Li₃He¹⁰⁺ as a square: a lower bound from the local energy, built term by term

An electron moves around these fixed nuclei, with positions (x, y, z) in bohr:
  1: charge 2 at (0.364, 0.364, 0)
  2: charge 3 at (−0.236, 0.364, 0)
  3: charge 3 at (−0.236, −0.236, 0)
  4: charge 3 at (0.364, −0.236, 0)
E is the ground-state energy. In atomic units, without the constant repulsion between the nuclei, H = −∇²/2 + V, where V is the sum over the nuclei of −(charge)/(distance from the nucleus). Write Δ for ∇².
A variational calculation with many Gaussians gives E ≈ −18.77 (computed). The task is to prove a lower bound without a basis set.

Terms that are alike share a coefficient, and are written as sums:
  Σ is over all the nuclei
  Σ_A is over nucleus 1
  Σ_B is over nuclei 2 and 4
  Σ_C is over nucleus 3
  Σ_K is over the pairs (1, 2) and (1, 4), 0.60 apart
  Σ_L is over the pairs (2, 3) and (4, 3), 0.60 apart
  Σ_M is over the pair (1, 3), 0.85 apart
  Σ_N is over the pair (2, 4), 0.85 apart
  Σ_T is over the triples (1, 2, 3) and (1, 4, 3)
Inside a sum, a, b and d are the electron's distances from the first, second and third nucleus. So |∇a| = 1 and Δa = 2/a, and c = ∇a·∇b is the cosine of the angle between the directions to the two nuclei. Also r² = x² + y² + z².

The local energy of φ = exp(−S) is
  W = Hφ/φ = V + ΔS/2 − |∇S|²/2.
For any state ψ, integration by parts gives ⟨ψ|H − W|ψ⟩ = ∫|∇ψ − ψ∇φ/φ|²/2 ≥ 0, so E ≥ inf W (Barta's inequality). Here S must be finite inside the region. It may have cusps, but no kink across a surface, which would add a delta function to W. W is concave in the coefficients of S, so optimizing them is a convex problem with one constraint for each configuration, and only a few constraints are active. Adding a multiple of f to S changes W at the rate Δf/2 − ∇S·∇f. It can raise the best bound by at most its coefficient times the sum of these rates, weighted by the active constraints' Lagrange multipliers. Limits are for ε → 0⁺. Where W diverges, the constraint is that its leading coefficient is not negative, and the rates are those of that coefficient. The rates use the printed coefficients. Multipliers and optimized values are only computed. The multipliers add up to 1, apart from those where W diverges, and negligible ones are left out. “Proved” means that W ≥ the bound was verified for all configurations by interval arithmetic on boxes, with 1/r as a coordinate far away, and with each pole bounded through its coefficient. Proved bounds are rounded down, and the gaps and their percentages come from the bounds and E as printed.

Start with S = α Σ_A(a) + β Σ_B(a) + γ Σ_C(a), a product of orbitals on all the nuclei. W's poles at the nuclei must not be negative, so α ≥ 2, β ≥ 3 and γ ≥ 3. But far away all the ∇a are parallel, so |∇S|² tends to at least 121, and the best bound is only −121/2. S needs each cusp only near its own nucleus.

Each new term comes from a scan of simple ones, with additive constants sized from the variational calculation. Every candidate in turn is added, with all the coefficients roughly optimized, and one is picked by how close its bound comes to the computed E, with a penalty for a long formula. The other candidates shown are sampled afterwards, favouring those that gain, but leaving out any that beat it or nearly tie. Pairs of the candidates shown are tried too, though some may be skipped. A pair is kept only if it looks clearly better than those tried that include the term picked and have no tiny coefficient. The search also tries dropping a term that it added earlier, or changing any additive constant in it. These tries are reported only when they are adopted.

Round 1. About 310 candidates are tried for a term δf, including these:
  f = Σ_K(ab/(0.3 + a + b)), Δf = Σ_K(2a/(b(0.3 + a + b)) + 2b/(a(0.3 + a + b)) + 2c/(0.3 + a + b) − 2a(2 + c)/(0.3 + a + b)² − 2b(2 + c)/(0.3 + a + b)² + 4ab(1 + c)/(0.3 + a + b)³).
  f = Σ_K(ab/(0.1 + a + b)), Δf = Σ_K(2a/(b(0.1 + a + b)) + 2b/(a(0.1 + a + b)) + 2c/(0.1 + a + b) − 2a(2 + c)/(0.1 + a + b)² − 2b(2 + c)/(0.1 + a + b)² + 4ab(1 + c)/(0.1 + a + b)³).
  f = ln(30 Σ_A(exp(−2.5a)) + Σ_B(exp(−2.5a)) + Σ_C(exp(−2.5a))).
  f = ln(0.5 Σ_A(exp(−2.5a)) + Σ_B(exp(−2.5a)) + Σ_C(exp(−2.5a))).
With all the coefficients optimized again:
  f | best δ | bound
  Σ_K(ab/(0.3 + a + b)) | 11 | −27.7
  Σ_K(ab/(0.1 + a + b)) | 8.3 | −28.2
  ln(30 Σ_A(exp(−2.5a)) + Σ_B(exp(−2.5a)) + Σ_C(exp(−2.5a))) | −7.8 | −23.8
  ln(0.5 Σ_A(exp(−2.5a)) + Σ_B(exp(−2.5a)) + Σ_C(exp(−2.5a))) | −1.7 | −19.3
Keep ln(0.5 Σ_A(exp(−2.5a)) + Σ_B(exp(−2.5a)) + Σ_C(exp(−2.5a))), so that S = α Σ_A(a) + β Σ_B(a) + γ Σ_C(a) + δ ln(0.5 Σ_A(exp(−2.5a)) + Σ_B(exp(−2.5a)) + Σ_C(exp(−2.5a))).
With δ = −1.68, γ = 0.36, β = 0.22 and α = 0.16, E ≥ −19.35 is proved, which leaves a gap of 0.58 to the computed E.
At the optimum, the active constraints are:
  (1) (0.06, 0.06, 0.24), 0.48 from nucleus 3: multiplier 0.67
  (2) (−0.34, −0.34, 0), 0.15 from nucleus 3: multiplier 0.18
  (3) (−0.294, 0.484, 0), 0.13 from nucleus 2: multiplier 0.15

Round 2. About 260 candidates are tried for a term ηf, including these:
  f = Σ_L(ln(0.5 + ab)), Δf = Σ_L(2a/(b(0.5 + ab)) + 2b/(a(0.5 + ab)) + 2c/(0.5 + ab) − a²/(0.5 + ab)² − b²/(0.5 + ab)² − 2abc/(0.5 + ab)²).
  f = Σ_T(abd/(a + b + d)³).
  f = √(0.5 + r²), Δf = 3/√(0.5 + r²) − r²/((0.5 + r²)√(0.5 + r²)).
  f = z²/√(0.05 + r²), Δf = −7z²/((0.05 + r²)√(0.05 + r²)) + 3r²z²/((0.05 + r²)²√(0.05 + r²)) + 2/√(0.05 + r²).
  f = Σ_N(ln(a + b)), Δf = Σ_N(2/(a(a + b)) + 2/(b(a + b)) − 2(1 + c)/(a + b)²).
  f = Σ_T(ln(a² + b² + d²)).
With all the coefficients optimized again:
  f | rates at (1), (2), (3) | weighted sum | best η | bound
  Σ_L(ln(0.5 + ab)) | 0.92, 4.2, −1.8 | 1.1 | 0.16 | −19.25
  Σ_T(abd/(a + b + d)³) | −0.32, 0.059, 0.020 | −0.20 | −0.70 | −19.25
  √(0.5 + r²) | 1.0, −1.1, −1.6 | 0.23 | 1.7 | −19.05
  z²/√(0.05 + r²) | −3.6, 1.9, 1.6 | −1.8 | −0.024 | −19.31
  Σ_N(ln(a + b)) | 1.1, −4.1, −2.5 | −0.38 | −0.11 | −19.32
  Σ_T(ln(a² + b² + d²)) | 9.5, −15, −14 | 1.6 | 0.024 | −19.33
Keep √(0.5 + r²), so that S = α Σ_A(a) + β Σ_B(a) + γ Σ_C(a) + δ ln(0.5 Σ_A(exp(−2.5a)) + Σ_B(exp(−2.5a)) + Σ_C(exp(−2.5a))) + η√(0.5 + r²).
With η = 1.7, δ = −1.94, γ = −0.196, β = −0.3 and α = −0.01, E ≥ −19.07 is proved, which leaves a gap of 0.30.
At the optimum, the active constraints are:
  (1) (0.01, 0.01, 0), 0.35 from nucleus 3: multiplier 0.49
  (2) (0.51, −0.33, 0), 0.17 from nucleus 4: multiplier 0.22
  (3) (0.62, 0.62, 0), 0.36 from nucleus 1: multiplier 0.18
  (4) (−0.323, −0.323, 0), 0.12 from nucleus 3: multiplier 0.11

Round 3. About 260 candidates are tried for a term ζf, including these:
  f = Σ_M((a − b)⁴), Δf = Σ_M(8(a − b)³/a − 8(a − b)³/b + 24(1 − c)(a − b)²).
  f = Σ_N(1/(a + b)), Δf = Σ_N(−2/(a(a + b)²) − 2/(b(a + b)²) + 4(1 + c)/(a + b)³).
  f = √(0.1 + r²), Δf = 3/√(0.1 + r²) − r²/((0.1 + r²)√(0.1 + r²)).
  f = Σ_M(ab/(a + b)), Δf = Σ_M(2a/(b(a + b)) + 2b/(a(a + b)) + 2c/(a + b) − 2a(2 + c)/(a + b)² − 2b(2 + c)/(a + b)² + 4ab(1 + c)/(a + b)³).
  f = Σ_N((a − b)²), Δf = Σ_N(12 − 4a/b − 4b/a − 4c).
With all the coefficients optimized again:
  f | rates at (1), (2), (3), (4) | weighted sum | best ζ | bound
  Σ_M((a − b)⁴) | 0.56, 0.014, −4.7, −17 | −2.4 | −0.011 | −19.036
  Σ_N(1/(a + b)) | −6.3, 4.5, 2.7, 3.4 | −1.2 | −0.053 | −19.017
  √(0.1 + r²) | 4.7, −2.8, −3.7, −1.8 | 0.82 | 0.22 | −18.920
  Σ_M(ab/(a + b)) | 0.057, −1.5, −1.8, 2.0 | −0.41 | −0.38 | −18.929
  Σ_N((a − b)²) | 3.9, −7.9, 0.90, 1.5 | 0.5 | 0.013 | −19.050
Keep √(0.1 + r²), so that S = α Σ_A(a) + β Σ_B(a) + γ Σ_C(a) + δ ln(0.5 Σ_A(exp(−2.5a)) + Σ_B(exp(−2.5a)) + Σ_C(exp(−2.5a))) + η√(0.5 + r²) + ζ√(0.1 + r²).
With ζ = 0.2, η = 1.74, δ = −2.01, γ = −0.32, β = −0.437 and α = −0.045, E ≥ −18.924 is proved, which leaves a gap of 0.15.
At the optimum, the active constraints are:
  (1) (0.137, 0.137, 0.27), 0.42 from nucleus 1: multiplier 0.43
  (2) (−0.26, −0.01, 0), 0.23 from nucleus 3: multiplier 0.28
  (3) (0.64, 0.64, 0), 0.39 from nucleus 1: multiplier 0.15
  (4) (0.44, −0.31, 0), 0.11 from nucleus 4: multiplier 0.11
  (5) (−0.3, −0.3, 0), 0.091 from nucleus 3: multiplier 0.03

Round 4. About 260 candidates are tried for a term κf, including these:
  f = Σ_L((a − b)⁴), Δf = Σ_L(8(a − b)³/a − 8(a − b)³/b + 24(1 − c)(a − b)²).
  f = xy/(0.1 + r²)², Δf = 24r²xy/(0.1 + r²)⁴ − 28xy/(0.1 + r²)³.
  f = Σ_M(b/(0.3 + a)), Δf = Σ_M(2/(b(0.3 + a)) − 2b/(a(0.3 + a)²) − 2c/(0.3 + a)² + 2b/(0.3 + a)³).
  f = ln(Σ_A(exp(−2.5a)) + Σ_B(exp(−2.5a)) + 0.7 Σ_C(exp(−2.5a))).
  f = ln(Σ_A(exp(−2.5a)) + Σ_B(exp(−2.5a)) + 0.2 Σ_C(exp(−2.5a))).
One more from the sample is left out, because its weighted sum of rates is unreliable.
With all the coefficients optimized again:
  f | rates at (1), (2), (3), (4), (5) | weighted sum | best κ | bound
  Σ_L((a − b)⁴) | 0.084, 0.57, 0.050, −4.4, −11 | −0.61 | −0.017 | −18.916
  xy/(0.1 + r²)² | −12, 2.3, 2.6, 4.5, −19 | −4.2 | no gain (meaning under about 1% of what is left to gain)
  Σ_M(b/(0.3 + a)) | 0.058, 3.9, 2.1, −0.57, 4.7 | 1.5 | 0.036 | −18.880
  ln(Σ_A(exp(−2.5a)) + Σ_B(exp(−2.5a)) + 0.7 Σ_C(exp(−2.5a))) | 0.809, −3.16, 7.74, −4.98, −5.33 | −0.084 | no gain
  ln(Σ_A(exp(−2.5a)) + Σ_B(exp(−2.5a)) + 0.2 Σ_C(exp(−2.5a))) | 0.414, −2.80, 7.61, −6.05, 1.31 | −0.091 | no gain
Keep Σ_M(b/(0.3 + a)), so that S = α Σ_A(a) + β Σ_B(a) + γ Σ_C(a) + δ ln(0.5 Σ_A(exp(−2.5a)) + Σ_B(exp(−2.5a)) + Σ_C(exp(−2.5a))) + η√(0.5 + r²) + ζ√(0.1 + r²) + κ Σ_M(b/(0.3 + a)).
With κ = 0.036, ζ = 0.16, η = 1.86, δ = −2.025, γ = −0.3626, β = −0.466 and α = −0.034, E ≥ −18.885 is proved, which leaves a gap of 0.12.
At the optimum, the active constraints are:
  (1) (0.22, 0.22, 0.51), 0.55 from nucleus 1: multiplier 0.31
  (2) (−0.24, 0.01, 0), 0.25 from nucleus 3: multiplier 0.22
  (3) (0.19, 0.07, 0.12), 0.36 from nucleus 1: multiplier 0.21
  (4) (−0.396, −0.145, 0), 0.18 from nucleus 3: multiplier 0.14
  (5) (−0.296, 0.458, 0), 0.11 from nucleus 2: multiplier 0.12
  (6) (0.364 + ε, 0.364, 0), on nucleus 1: εW → α − 1.17δ − 9.43κ − 2 (to three digits), multiplier 0.095

Round 5. About 240 candidates are tried for a term νf, including these:
  f = Σ_L(ln(0.1 + (a − b)²)), Δf = Σ_L(4(a − b)/(a(0.1 + (a − b)²)) − 4(a − b)/(b(0.1 + (a − b)²)) + 4(1 − c)/(0.1 + (a − b)²) + 8(a − b)²(c − 1)/(0.1 + (a − b)²)²).
  f = ln(Σ(1/(0.2 + a)²)), for which, with m for the sum, ∇m = Σ((−2/(0.2 + a)³)∇a), Δm = Σ(6/(0.2 + a)⁴ − 4/(a(0.2 + a)³)) and Δf = Δm/m − |∇m|²/m².
  f = z²/√(0.5 + r²), Δf = −7z²/((0.5 + r²)√(0.5 + r²)) + 3r²z²/((0.5 + r²)²√(0.5 + r²)) + 2/√(0.5 + r²).
  f = Σ_B(a²/(1 + a)), Δf = Σ_B(6/(1 + a) − 6a/(1 + a)² + 2a²/(1 + a)³).
  f = ln(Σ_A(exp(−6a)) + 2 Σ_B(exp(−6a)) + Σ_C(exp(−6a))).
With all the coefficients optimized again:
  f | rates at (1), (2), (3), (4), (5), (6) | weighted sum | best ν | bound
  Σ_L(ln(0.1 + (a − b)²)) | 5.5, 17, 16, −17, −21, 0 | 3.9 | 0.00075 | −18.879
  ln(Σ(1/(0.2 + a)²)) | 6.5, −0.72, 0.64, 1.9, −8.4, −8.6 | 0.43 | no gain
  z²/√(0.5 + r²) | −3.4, 1.3, 0.79, 1.2, 1.1, 0 | −0.30 | −0.0058 | −18.879
  Σ_B(a²/(1 + a)) | −2.16, 2.24, 2.37, −0.806, −1.10, 0 | 0.076 | no gain
  ln(Σ_A(exp(−6a)) + 2 Σ_B(exp(−6a)) + Σ_C(exp(−6a))) | 17, −0.75, 3.3, −2.6, −23, −5.4 | 2.2 | 0.012 | −18.863
Keep ln(Σ_A(exp(−6a)) + 2 Σ_B(exp(−6a)) + Σ_C(exp(−6a))), so that S = α Σ_A(a) + β Σ_B(a) + γ Σ_C(a) + δ ln(0.5 Σ_A(exp(−2.5a)) + Σ_B(exp(−2.5a)) + Σ_C(exp(−2.5a))) + η√(0.5 + r²) + ζ√(0.1 + r²) + κ Σ_M(b/(0.3 + a)) + ν ln(Σ_A(exp(−6a)) + 2 Σ_B(exp(−6a)) + Σ_C(exp(−6a))).
With ν = 0.012, κ = 0.036, ζ = 0.2, η = 1.87, δ = −2.09, γ = −0.404, β = −0.511 and α = −0.046, E ≥ −18.867 is proved, which leaves a gap of 0.097.
At the optimum, the active constraints are:
  (1) (0.24, 0.24, 0.5), 0.53 from nucleus 1: multiplier 0.35
  (2) (−0.03, 0.23, 0), 0.25 from nucleus 2: multiplier 0.31
  (3) (−0.397, −0.171, 0), 0.17 from nucleus 3: multiplier 0.27
  (4) (−0.3, 0.43, 0), 0.092 from nucleus 2: multiplier 0.05
  (5) (−0.18, 0.13, 0), 0.24 from nucleus 2: multiplier 0.02
  (6) (0.364 + ε, 0.364, 0), on nucleus 1: εW → α − 1.17δ − 9.43κ − 5.38ν − 2 (to three digits), multiplier 0.071

Round 6. About 230 candidates are tried for a term τf, including these:
  f = ln(Σ(a)), for which, with m for the sum, ∇m = Σ((1)∇a), Δm = Σ(2/a) and Δf = Δm/m − |∇m|²/m².
  f = ln(Σ_A(exp(−2.5a)) + Σ_B(exp(−2.5a)) + 0.03 Σ_C(exp(−2.5a))).
  f = ln(Σ_A(exp(−1.5a)) + 30 Σ_B(exp(−1.5a)) + Σ_C(exp(−1.5a))).
  f = Σ_M(a/(1 + b)), Δf = Σ_M(2/(a(1 + b)) − 2a/(b(1 + b)²) − 2c/(1 + b)² + 2a/(1 + b)³).
  f = Σ_K((a − b)²), Δf = Σ_K(12 − 4a/b − 4b/a − 4c).
With all the coefficients optimized again:
  f | rates at (1), (2), (3), (4), (5), (6) | weighted sum | best τ | bound
  ln(Σ(a)) | −3.45, 5.42, −1.92, −1.96, 4.72, 0.488 | −0.015 | no gain
  ln(Σ_A(exp(−2.5a)) + Σ_B(exp(−2.5a)) + 0.03 Σ_C(exp(−2.5a))) | 5.2, −5.0, 3.4, −9.3, −5.1, −1.7 | 0.50 | 0.021 | −18.859
  ln(Σ_A(exp(−1.5a)) + 30 Σ_B(exp(−1.5a)) + Σ_C(exp(−1.5a))) | 3.37, −3.40, 1.66, −5.72, −3.77, −0.0584 | 0.21 | 0.083 | −18.856
  Σ_M(a/(1 + b)) | −0.30, 2.5, −3.2, −0.53, 0.47, 0.54 | −0.17 | −0.12 | −18.847
  Σ_K((a − b)²) | 1.3, 3.7, −1.1, −9.3, 0.37, −2.4 | 0.68 | 0.014 | −18.858
Keep Σ_M(a/(1 + b)), so that S = α Σ_A(a) + β Σ_B(a) + γ Σ_C(a) + δ ln(0.5 Σ_A(exp(−2.5a)) + Σ_B(exp(−2.5a)) + Σ_C(exp(−2.5a))) + η√(0.5 + r²) + ζ√(0.1 + r²) + κ Σ_M(b/(0.3 + a)) + ν ln(Σ_A(exp(−6a)) + 2 Σ_B(exp(−6a)) + Σ_C(exp(−6a))) + τ Σ_M(a/(1 + b)).
With τ = −0.13, ν = 0.02, κ = 0.03, ζ = 0.3, η = 1.8, δ = −2.113, γ = −0.494, β = −0.49 and α = −0.012, E ≥ −18.849 is proved, which leaves a gap of 0.079.

In all, S = −0.012 Σ_A(a) − 0.49 Σ_B(a) − 0.494 Σ_C(a) − 2.113 ln(0.5 Σ_A(exp(−2.5a)) + Σ_B(exp(−2.5a)) + Σ_C(exp(−2.5a))) + 1.8√(0.5 + r²) + 0.3√(0.1 + r²) + 0.03 Σ_M(b/(0.3 + a)) + 0.02 ln(Σ_A(exp(−6a)) + 2 Σ_B(exp(−6a)) + Σ_C(exp(−6a))) − 0.13 Σ_M(a/(1 + b))
gives E ≥ −18.849. The gap is 0.42% of the binding energy, −E.